A ladder of bounds on the lowest ¹A₁, ³A₁ and ³B₂ levels of HeH₃³⁺ (75° rhombus, R = 1.5 bohr)

Two electrons move in the continuum around fixed nuclei: He, H(1), H(2) and H(3) go round a rhombus of side R, whose angle at He is 75°, where R = 1.5. In atomic units Ĥ = h₁ + h₂ + 1/r₁₂, with h = −∇²/2 − 2/r_He − 1/r_H(1) − 1/r_H(2) − 1/r_H(3). Energies omit the nuclear repulsion, 2·1/1.5 + 2·2/1.5 + 1/1.826 + 2/2.38 ≈ 5.388. The point group is C2v, with He at (0, 0, 0.95), H(1) at (0, 0.91, −0.24), H(2) at (0, 0, −1.43) and H(3) at (0, −0.91, −0.24). In each of the sectors ¹A₁ (totally symmetric), ³A₁ and ³B₂ (transforming like y), the levels are E₀ ≤ E₁ ≤ …, with each multiplet counted once. Enclose E₀.

Bounds are rounded outwards (lower ones and ρ down, upper ones up). Percentage gaps come from the printed numbers.

The simplest bound unites the centres. With the hydrogen-like g_A = −∇²/2 − 5/r_A, h = (2/5)g_He + (1/5)g_H(1) + (1/5)g_H(2) + (1/5)g_H(3), so dropping the repulsion and filling each g's shells gives at least −25 for singlets (1s²) and −15.625 for triplets (1s 2s). The states of h below −0.59 are counted by the eigenvalues above 1 of its Birman–Schwinger kernel. Expanding that in 2024 Sturmians, with a bound on the rest, shows that eigenvalue number 30 is at most 0.968, so there are only 29: 12×a₁ + 7×b₂ + 7×b₁ + 3×a₂. Gaussian orbitals |i⟩ approximate those, and 5×a₁ + 2×b₂ + 2×b₁ + a₂ more allow for correlation. Bounds on their residuals prove h ≥ Σ eᵢ|i⟩⟨i| − 0.59(1 − P), where P projects on all 39. These are the main ones used below, with their radius about the centre of charge, their mean inverse distance from each kind of centre (which shows where they sit) and their e:

orbital | √⟨r²⟩ | ⟨1/r_He⟩ | ⟨1/r_H(1)⟩ | ⟨1/r_H(2)⟩ | e
1a₁ | 1.12 | 1.81 | 0.78 | 0.50 | −3.874
2a₁ | 1.41 | 0.91 | 0.84 | 0.97 | −2.804
1b₂ | 1.53 | 0.66 | 0.97 | 0.57 | −2.365
3a₁ | 2.0 | 0.63 | 0.67 | 0.98 | −1.755
4a₁ | 2.5 | 0.62 | 0.48 | 0.38 | −1.575
2b₂ | 2.3 | 0.56 | 0.53 | 0.48 | −1.401
5a₁ | 2.8 | 0.46 | 0.45 | 0.42 | −1.234
3b₂ | 3.3 | 0.36 | 0.45 | 0.35 | −1.137

¹A₁ has 17·18/2 (a₁⊗a₁) + 9·10/2 (b₂⊗b₂) + 9·10/2 (b₁⊗b₁) + 4·5/2 (a₂⊗a₂) = 253 configurations. ³A₁ has 17·16/2 (a₁⊗a₁) + 9·8/2 (b₂⊗b₂) + 9·8/2 (b₁⊗b₁) + 4·3/2 (a₂⊗a₂) = 214 configurations. ³B₂ has 17·9 (a₁⊗b₂) + 9·4 (b₁⊗a₂) = 189 configurations. Without repulsion a configuration has its bare energy, the sum of its e. A state with an electron outside P is only known to lie above −3.874 − 0.59 = −4.464, a ceiling on every bound from these orbitals. Bazley's projection restores part of the repulsion: by Cauchy–Schwarz, 1/r₁₂ is at least the operator that is (Q r₁₂ Q)⁻¹ on a set Q of configurations and 0 elsewhere, so that replacement lowers every level.

Alone in Q, a configuration is lifted by 1/⟨r₁₂⟩, which is less than its true ⟨1/r₁₂⟩, while the others stay at their bare energies. The lowest few are:

sector | configuration | bare | ⟨r₁₂⟩ | bare + 1/⟨r₁₂⟩ | ⟨1/r₁₂⟩
¹A₁ | (1a₁)² | −3.874 − 3.874 = −7.748 | 1.181 | −6.90 | 1.15
¹A₁ | 1a₁ 2a₁ | −3.874 − 2.804 = −6.678 | 1.589 | −6.05 | 0.897
¹A₁ | 1a₁ 3a₁ | −3.874 − 1.755 = −5.629 | 2.225 | −5.18 | 0.639
¹A₁ | (2a₁)² | −2.804 − 2.804 = −5.608 | 1.738 | −5.03 | 0.776
³A₁ | 1a₁ 2a₁ | −3.874 − 2.804 = −6.678 | 1.986 | −6.17 | 0.574
³A₁ | 1a₁ 3a₁ | −3.874 − 1.755 = −5.629 | 2.300 | −5.19 | 0.523
³A₁ | 1a₁ 4a₁ | −3.874 − 1.575 = −5.449 | 2.388 | −5.03 | 0.488
³A₁ | 1a₁ 5a₁ | −3.874 − 1.234 = −5.108 | 2.824 | −4.75 | 0.420
³B₂ | 1a₁ 1b₂ | −3.874 − 2.365 = −6.239 | 1.917 | −5.72 | 0.598
³B₂ | 1a₁ 2b₂ | −3.874 − 1.401 = −5.275 | 2.357 | −4.85 | 0.506
³B₂ | 2a₁ 1b₂ | −2.804 − 2.365 = −5.169 | 2.063 | −4.68 | 0.555
³B₂ | 1a₁ 3b₂ | −3.874 − 1.137 = −5.011 | 3.334 | −4.71 | 0.358

With Q made of all configurations of the lowest orbitals (29 s in all), each sector's first two levels are bounded as follows:

orbitals | size of Q in ¹A₁ | E₀ ≥ | E₁ ≥ | size of Q in ³A₁ | E₀ ≥ | E₁ ≥ | size of Q in ³B₂ | E₀ ≥ | E₁ ≥
1 | 1 | −6.902 | −6.678 | 0 | −6.678 | −5.629 | 0 | −6.239 | −5.275
2 | 3 | −6.882 | −5.990 | 1 | −6.175 | −5.629 | 0 | −6.239 | −5.275
3 | 4 | −6.876 | −5.988 | 1 | −6.175 | −5.629 | 2 | −5.718 | −5.275
4 | 5 | −6.873 | −5.987 | 1 | −6.175 | −5.629 | 2 | −5.718 | −5.275
6 | 12 | −6.852 | −5.963 | 6 | −6.157 | −5.175 | 4 | −5.710 | −5.275
9 | 21 | −6.849 | −5.952 | 12 | −6.153 | −5.174 | 10 | −5.704 | −5.011
13 | 34 | −6.845 | −5.948 | 21 | −6.151 | −5.173 | 21 | −5.696 | −4.845
29 | 140 | −6.837 | −5.939 | 111 | −6.147 | −5.161 | 105 | −5.690 | −4.834
34 | 198 | −6.816 | −5.921 | 164 | −6.138 | −5.142 | 144 | −5.683 | −4.824
39 | 253 | −6.795 | −5.896 | 214 | −6.132 | −5.140 | 189 | −5.675 | −4.821

For a normalized ψ of K symmetrized correlated Gaussians, λ = ⟨Ĥ⟩ is an upper bound and r = (Ĥ − λ)ψ is the residual. If λ < ρ ≤ E₁, then (Ĥ − E₀)(Ĥ − ρ) ≥ 0, which gives Temple's E₀ ≥ λ − ‖r‖²/(ρ − λ). Even with half its kinetic energy, h is certified to stay above −6.3. So with T the electrons' kinetic energy and any s > 0, Ĥ + c ≥ (T + s)/2 for c = 12.6 + s/2. Dividing the product by Ĥ + c discounts the residual's short wavelengths, and gives the weighted bound E₀ ≥ λ − μ(ρ + c)/(ρ − λ) for a certified μ ≥ 2⟨r|(T + s)⁻¹|r⟩. Both norms are rounded up far enough to cover the rounding of λ.

¹A₁ has ρ = −5.896, s = 2 and c = 13.6:

K | λ | ‖r‖² | μ | Temple's bound | weighted bound | seconds
4 | −6.675 | 4.62 | 0.127 | −12.61 | −7.931 | 0.2
8 | −6.718 | 2.79 | 0.0538 | −10.12 | −7.223 | 0.3
16 | −6.740 | 1.91 | 0.0133 | −9.01 | −6.862 | 0.7
32 | −6.7447 | 1.03 | 0.00265 | −7.96 | −6.7688 | 1.6
64 | −6.74565 | 0.427 | 0.000366 | −7.249 | −6.74897 | 4.6
128 | −6.745773 | 0.172 | 3.82×10⁻⁵ | −6.949 | −6.746120 | 15
256 | −6.7457853 | 0.0735 | 4.60×10⁻⁶ | −6.8323 | −6.7458271 | 59

In the last row ρ − λ = 0.8497853, so the weighted bound subtracts 4.60×10⁻⁶·7.704/0.8497853 ≤ 0.0000418.

³A₁ has ρ = −5.14, s = 2 and c = 13.6:

K | λ | ‖r‖² | μ | Temple's bound | weighted bound | seconds
4 | −6.042 | 4.03 | 0.124 | −10.51 | −7.206 | 0.1
8 | −6.095 | 2.60 | 0.0471 | −8.82 | −6.513 | 0.3
16 | −6.114 | 1.78 | 0.0135 | −7.95 | −6.232 | 0.6
32 | −6.1196 | 0.836 | 0.00245 | −6.974 | −6.1408 | 1.7
64 | −6.12053 | 0.402 | 0.000360 | −6.531 | −6.12364 | 4.6
128 | −6.120653 | 0.200 | 4.45×10⁻⁵ | −6.325 | −6.121037 | 15
256 | −6.1206676 | 0.0765 | 5.34×10⁻⁶ | −6.1987 | −6.1207137 | 62

In the last row ρ − λ = 0.9806676, so the weighted bound subtracts 5.34×10⁻⁶·8.46/0.9806676 ≤ 0.0000461.

³B₂ has ρ = −4.821, s = 2 and c = 13.6:

K | λ | ‖r‖² | μ | Temple's bound | weighted bound | seconds
4 | −5.602 | 3.41 | 0.0998 | −9.97 | −6.724 | 0.1
8 | −5.639 | 2.73 | 0.0429 | −8.98 | −6.100 | 0.3
16 | −5.654 | 1.42 | 0.0113 | −7.36 | −5.774 | 0.8
32 | −5.6588 | 0.733 | 0.00246 | −6.534 | −5.6846 | 1.8
64 | −5.65974 | 0.301 | 0.000345 | −6.019 | −5.66336 | 5.0
128 | −5.659858 | 0.145 | 4.84×10⁻⁵ | −5.833 | −5.660365 | 17
256 | −5.6598745 | 0.0634 | 6.84×10⁻⁶ | −5.7355 | −5.6599461 | 65

In the last row ρ − λ = 0.8388745, so the weighted bound subtracts 6.84×10⁻⁶·8.779/0.8388745 ≤ 0.0000716.

Here are the lower bounds together. In brackets is each one's gap to the best upper bound, relative to the ionization energy (the ion's ground energy, from a separate trial function, less this level's upper bound: −3.870 + 6.745 = 2.875 for ¹A₁, −3.870 + 6.120 = 2.250 for ³A₁, −3.870 + 5.659 = 1.789 for ³B₂).

method | ¹A₁ | ³A₁ | ³B₂
united centres | −25 (635%) | −15.625 (422%) | −15.625 (557%)
bare | −7.748 (35%) | −6.678 (25%) | −6.239 (32%)
Bazley, one configuration | −6.902 (5.4%) | −6.175 (2.4%) | −5.718 (3.2%)
Bazley, 39 orbitals | −6.795 (1.7%) | −6.132 (0.50%) | −5.675 (0.85%)
Temple | −6.8323 (3.0%) | −6.1987 (3.5%) | −5.7355 (4.2%)
weighted | −6.7458271 (0.0015%) | −6.1207137 (0.0020%) | −5.6599461 (0.0040%)
E₀ ∈ | [−6.7458271, −6.7457853] | [−6.1207137, −6.1206676] | [−5.6599461, −5.6598745]

³A₁ − ¹A₁ is in [0.6250716, 0.6251595], and the first row whose bound on ³A₁ proves that order is "bare". ³B₂ − ¹A₁ is in [1.0858392, 1.0859526], and the first row whose bound on ³B₂ proves that order is "bare". Adding at least 5.387 for the centres puts ¹A₁ above −1.359, at least 1.488 above separated ground-state He + H⁺ + H⁺ + H⁺ (at most −(2 − 5/16)² ≤ −2.847, by a screened 1s² trial function). Adding at least 5.387 for the centres puts ³A₁ above −0.734, at least 1.766 above separated ground-state He⁺ + H + H⁺ + H⁺ (−2 − 1/2 = −2.5). The lowest triplet is ³A₁, as the same methods give ³B₂ ≥ −5.6599461, ³B₁ ≥ −5.272 and ³A₂ ≥ −4.694. The last trial functions have these means, which are not bounds (Σ runs over the electrons, and equivalent centres are averaged):

state | kinetic energy | r₁₂ | 1/r₁₂ | Σ1/r_He | Σ1/r_H(1) | Σ1/r_H(2)
¹A₁ | 2.822 | 1.50 | 0.860 | 3.014 | 1.634 | 1.132
³A₁ | 3.270 | 2.13 | 0.530 | 2.633 | 1.562 | 1.528
³B₂ | 3.018 | 2.07 | 0.550 | 2.371 | 1.709 | 1.067